Temple and Schur bounds for Ni₄Cu as a 5-site fragment of the triangular lattice

Sites 1, 3, 4, 5 are Ni²⁺ (s = 1); site 2 is Cu²⁺ (s = 1/2). H = Σ J Sᵢ·Sⱼ over 5 bonds (model values, cm⁻¹):
J = 24 on 2–5
J = 4 on 1–3, 1–4, 3–4, 4–5
Bound E(S), the lowest energy of total spin S, and find the ground state's spin.

Bounds are rounded outwards (lower ones down, upper ones up), and the squared elements w and the terms of Schur's sum are rounded up. Errors and differences come from the printed numbers.

With S(…) summing spins, H is H₀ = 4 S₁·S₃ + 24 S₂·S₅ + 4 S(1,2,3,5)·S₄ plus V = −4 S₂·S₄. If S(1,3), S(2,5) and S(1,2,3,5) have spins a, b and c, H₀ has Kambe's levels ε = 2 a(a+1) + 12 b(b+1) − 2 c(c+1) + 2 S(S+1) − 45. Also −4 S₂·S₄ ≥ −4×(1/2)×1 = −2.

By Weyl, a sector's nth level is at least its nth ε − 2; ρ is this bound for n = 2. Its first Kambe state has ⟨H⟩ = η ≥ E, where each bond of V adds J × projection factors × the dot product of the groups it joins. V's squared elements w to other states follow from 6j symbols, and only nonzero ones are listed. Temple gives E ≥ η − Σw/(ρ − η) if η < ρ. The Schur complement gives E ≥ L if L < ρ and Σ w/(ε − 2 − L) ≤ η − L.

S = 1/2, 9 multiplets: (a, b, c) = (1, 1/2, 3/2) at ε = −38, (0, 1/2, 1/2) at −36, (1, 1/2, 1/2) at −32, (2, 1/2, 3/2) at −30, …
  η = −38 − 4×(−1/9)×(−5/2) = −352/9, between −39.1112 and −39.1111, and ρ = −38.
  To (1, 1/2, 1/2) at −32: w = 4²×2/81 < 0.3951
  To (1, 3/2, 3/2) at −2: w = 4²×20/81 < 3.951
  To (1, 3/2, 1/2) at 4: w = 4²×1/81 < 0.1976
  Temple: E ≥ −39.1112 − 4.5437/1.1111 ≥ −43.201, worse than Weyl's −40.
  Schur: L = −39.303 works, as 0.3951/5.303 + 3.951/35.303 + 0.1976/41.303 ≤ 0.0746 + 0.112 + 0.0048 = 0.1914 ≤ 0.1918.

S = 3/2, 12 multiplets: (a, b, c) = (2, 1/2, 5/2) at ε = −34, (1, 1/2, 3/2) at −32, (0, 1/2, 1/2) at −30, (1, 1/2, 1/2) at −26, …
  η = −34 − 4×(−1/15)×(−7/2) = −524/15, between −34.93334 and −34.93333, and ρ = −34.
  To (2, 1/2, 3/2) at −24: w = 4²×1/25 = 0.64
  To (2, 3/2, 5/2) at 2: w = 4²×56/225 < 3.9823
  To (2, 3/2, 3/2) at 12: w = 4²×1/25 = 0.64
  Temple: E ≥ −34.93334 − 5.2623/0.93333 ≥ −40.572, worse than Weyl's −36.
  Schur: L = −35.131 works, as 0.64/9.131 + 3.9823/35.131 + 0.64/45.131 ≤ 0.0701 + 0.11336 + 0.01419 = 0.19765 ≤ 0.19766.

Diagonalization certifies −39.258881 ≤ E(1/2) ≤ −39.258880. Errors from that upper end, relative to η − E ≈ −39.1111 + 39.25888 = 0.14778, with Schur and Ritz keeping the lowest Kambe states exactly:
  Weyl: ≥ −40 (502%)
  Temple: ≥ −43.201 (2668%)
  1 to 2 states: ≥ −39.303 (30%), ≤ −39.1111 (100%)
  3 to 5 states: ≥ −39.273 (9.6%), ≤ −39.163 (65%)
  8 states: ≥ −39.258881 (<0.01%), ≤ −39.258880 (<0.01%)
Second-order perturbation theory, −39.1111 − 0.3951/6 − 3.951/36 − 0.1976/42 ≈ −39.291, is too low by 22% of η − E.

For other spins Weyl gives E(5/2) ≥ −26 from (2, 1/2, 5/2), E(7/2) ≥ −12 from (2, 1/2, 5/2), E(9/2) ≥ 28 from (2, 3/2, 7/2). So S = 1/2 is lowest, by between −35.131 + 39.25888 = 4.12788 and −34.93333 + 39.258881 = 4.325551 cm⁻¹.